Jaynes–Cummings–Hubbard model on the pyrochlore lattice at filling 2

Each site of the infinite pyrochlore lattice (corner-sharing tetrahedra) holds any number of photons a, and one two-level atom with lowering operator σ, so that n = a†a + σ†σ counts excitations. A site has 6 neighbours.
H = −Σ_⟨ij⟩ K_ij + Σ u_i, with K_ij = a_i†a_j + h.c. and u = −100(a†σ + σ†a).
Bound e, the lowest energy per site at mean density ⟨n⟩ = 2.

Bounds and percentage ranges are rounded outwards (lower ends down, upper ends up). Gaps and other percentages come from the printed numbers.

Anderson's bound writes H as a sum of overlapping cluster Hamiltonians h, each at least its lowest level. A chemical potential handles the density: replacing u by v = u + 40n shifts e by 80. Each h conserves N = Σ n, so small N can be diagonalized (levels at or near the minimum are rounded down, to certified floors). For the tail of large N, h is bounded by a sum of one-site floors, since ±K_ij ≤ n_i + n_j, and a tangent to the lower polariton, −100√n, gives u ≥ −103 − (2500/103)n.
A bond has h = −K₁₂ + (1/6)(v₁ + v₂). For N = 0…7 the lowest levels are 0, −10.507, −20.148, −21.795, −22.5218, −22.481, −21.898, −20.902. For whole n the floor is (167/103)n − 103/6 ≥ 1.6n − 103/6 on each end, so h ≥ 1.6N − 103/3, which is at least −21.5334 from N = 8 on. So e ≥ −80 + 3 × (−22.5218) ≥ −147.566.

Trial states bound e from above. The best Gutzwiller product of one-site states that was found has probabilities P(0), P(1), … ≈ 0.001, 0.254, 0.521, 0.194, 0.028, 0.002, <0.001, … with |⟨a⟩| = 1.11 and |⟨σ⟩| = 0.39. From its unrounded amplitudes, on-site energy −138.6988 and hopping −7.3635 give e ≤ −146.062. Products of clusters of 2 sites, holding 1/6 of the bonds, give −146.077. Those of 3 sites, holding 1/3 of the bonds, give −146.095.

In the table, a cluster's bonds first have equal weights within a class, each with its share of its ends. Then each u, n and bond gets its own weight. The chemical potential is optimized for every entry. Sectors up to the listed N are certified one by one, on symmetric states, which hold the lowest level by Perron–Frobenius. A 4-clique is four mutually bonded sites. Gaps from the reweighted bounds to −146.095 are relative to T = 7.37, the size of the hopping energy in the cluster product.
clusters | sites | N ≤ | states in the largest sector | e ≥ (equal) | e ≥ (reweighted) | gap | seconds
bonds | 2 | 18 | 37 | −147.566 | −147.566 | 20% | 0.07
pairs of adjacent bonds | 3 | 19 | 742 | −147.031 | −147.005 | 12% | 1
triangles | 3 | 13 | 126 | −146.993 | −146.993 | 12% | 0.2
4-cliques | 4 | 16 | 599 | −146.736 | −146.736 | 8.7% | 0.3

At the optimum the 4-site cluster has N = 8, and P(n) ≈ 0.001, 0.223, 0.566, 0.193, 0.016, 0.001, <0.001, …, against 0.001, 0.252, 0.524, 0.194, 0.027, 0.002, <0.001, … in the cluster product. Thus −146.736 ≤ e ≤ −146.095, and the Gutzwiller bound is too high by 0.44% to 9.2% of T.

With the hopping scaled by s, using reweighted 4-cliques:
s | e ≥ | Gutzwiller e ≤
1/4 | −141.827 | −141.470
1/2 | −143.137 | −142.631
3/4 | −144.862 | −144.268
5/4 | −148.686 | −147.936
3/2 | −150.683 | −149.864
2 | −154.776 | −153.828
As e is concave in s, the true hopping energy at s = 1 is at least (−154.776 + 146.095)/1 = −8.681 and at most (−146.095 + 143.137)/0.5 = −5.916.